Frustrating spins 1/2 on a 13-site fragment of the triangular lattice

All 13 sites have spin s = 1/2. H = Σ J Sᵢ·Sⱼ over 18 bonds:
J = 1 on 1–7, 2–7, 3–4, 4–5, 5–6, 6–7, 7–8, 7–12, 7–13, 8–9, 9–10, 10–11
J = x on 1–2, 1–6, 2–8, 6–12, 8–13, 12–13
As x rises from 0, bound the first point x* at which the ground state's total spin changes.

Bounds are rounded outwards (lower ones down, upper ones up), and the intercepts and slopes of the states' lines are rounded up. Percentages come from the printed bounds.

Write H = A + xB. For x ≤ 0, Lieb–Mattis applies to the sublattices {1,2,4,6,8,10,12,13} and {3,5,7,9,11}, of spins 8×1/2 = 4 and 5×1/2 = 5/2, so S = 3/2. Let E be the lowest energy with S = 3/2, and F that of the other 6 sectors. Certified diagonalization (0.1 s) gives, at x = 0:
S | multiplets | energy ≥ | slope ⟨B⟩ ≤
1/2 | 429 | −4.458 | −0.192
3/2 | 572 | −4.934 | 1.064
5/2 | 429 | −4.438 | 1.253
7/2 | 208 | −3.878 | 1.431
9/2 | 65 | −2.217 | 1.459
The 2 sectors left out have energy ≥ −0.536.

Split B into solvable pieces, with S(…) summing spins:
  0.5 S₁·S(2,6) ≥ −0.5×(1/2)×(1 + 1) = −0.5; likewise S₂·S(1,8), S₁₂·S(6,13) and S₁₃·S(8,12)
  0.5 S₆·S(1,12) ≥ −0.5×(1/2)×(1 + 1) = −0.5; likewise S₈·S(2,13)
Pairs in several pieces get their full J: 2×0.5 = 1 on 1–2, 1–6 (and pairs equivalent by symmetry). So B ≥ −4×0.5 − 2×0.5 = −3. By Weyl, F ≥ −4.458 − 3x while E's state at x = 0 gives E ≤ −4.933 + 1.064x, so x* ≥ 0.475/4.064 ≥ 0.116.

E and F are concave, so they lie above their chords and below their states' lines ⟨A⟩ + x⟨B⟩. The spin holds while one of E's lines is under F's chords, and has changed once one of F's lines is under E's chords. A coarse scan first finds the spin changed at x = 0.5, so start there.
x = 0.5: E ≥ −4.657 with line −4.5 − 0.311x, and F ≥ −4.766 (S = 1/2) with line −4.239 − 1.052x.
  −4.933 + 1.064x minus F's chord is −0.475 at 0 and 0.365 at 0.5, so x* ≥ 0.5×0.475/0.84 ≥ 0.28.
  −4.239 − 1.052x minus E's chord is 0.695 at 0 and −0.108 at 0.5, so x* ≤ 0.5×0.695/0.803 ≤ 0.44.
x = 0.4: E ≥ −4.65 with line −4.708 + 0.15x, and F ≥ −4.671 (S = 1/2) with line −4.325 − 0.861x.
  −4.708 + 0.15x minus F's chord is −0.25 at 0 and 0.023 at 0.4, so x* ≥ 0.4×0.25/0.273 ≥ 0.366.
  −4.325 − 0.861x minus E's chord is 0.609 at 0 and −0.0194 at 0.4, so x* ≤ 0.4×0.609/0.6284 ≤ 0.388.
x = 0.38: E ≥ −4.6529 with line −4.7404 + 0.2307x, and F ≥ −4.6535 (S = 1/2) with line −4.3394 − 0.8264x.
  −4.7404 + 0.2307x minus F's chord is −0.2824 at 0 and 0.000766 at 0.38, so x* ≥ 0.38×0.2824/0.283166 ≥ 0.3789.
  −4.3394 − 0.8264x minus E's chord is 0.5946 at 0 and −0.000532 at 0.38, so x* ≤ 0.38×0.5946/0.595132 ≤ 0.3797.

So 0.3789 ≤ x* ≤ 0.3797. The width is 0.21% of the lower end, and Weyl's bound reached 31% of that end. To first order in x, S = 1/2 would cross at (−4.458 + 4.934)/(1.064 + 0.192) ≈ 0.379. Classical spins start to cant near 0.250. Further diagonalization finds a ground state with S = 1/2 at x = 0.381, 0.5, 1, 1.5, 2, 3, 5 and 10.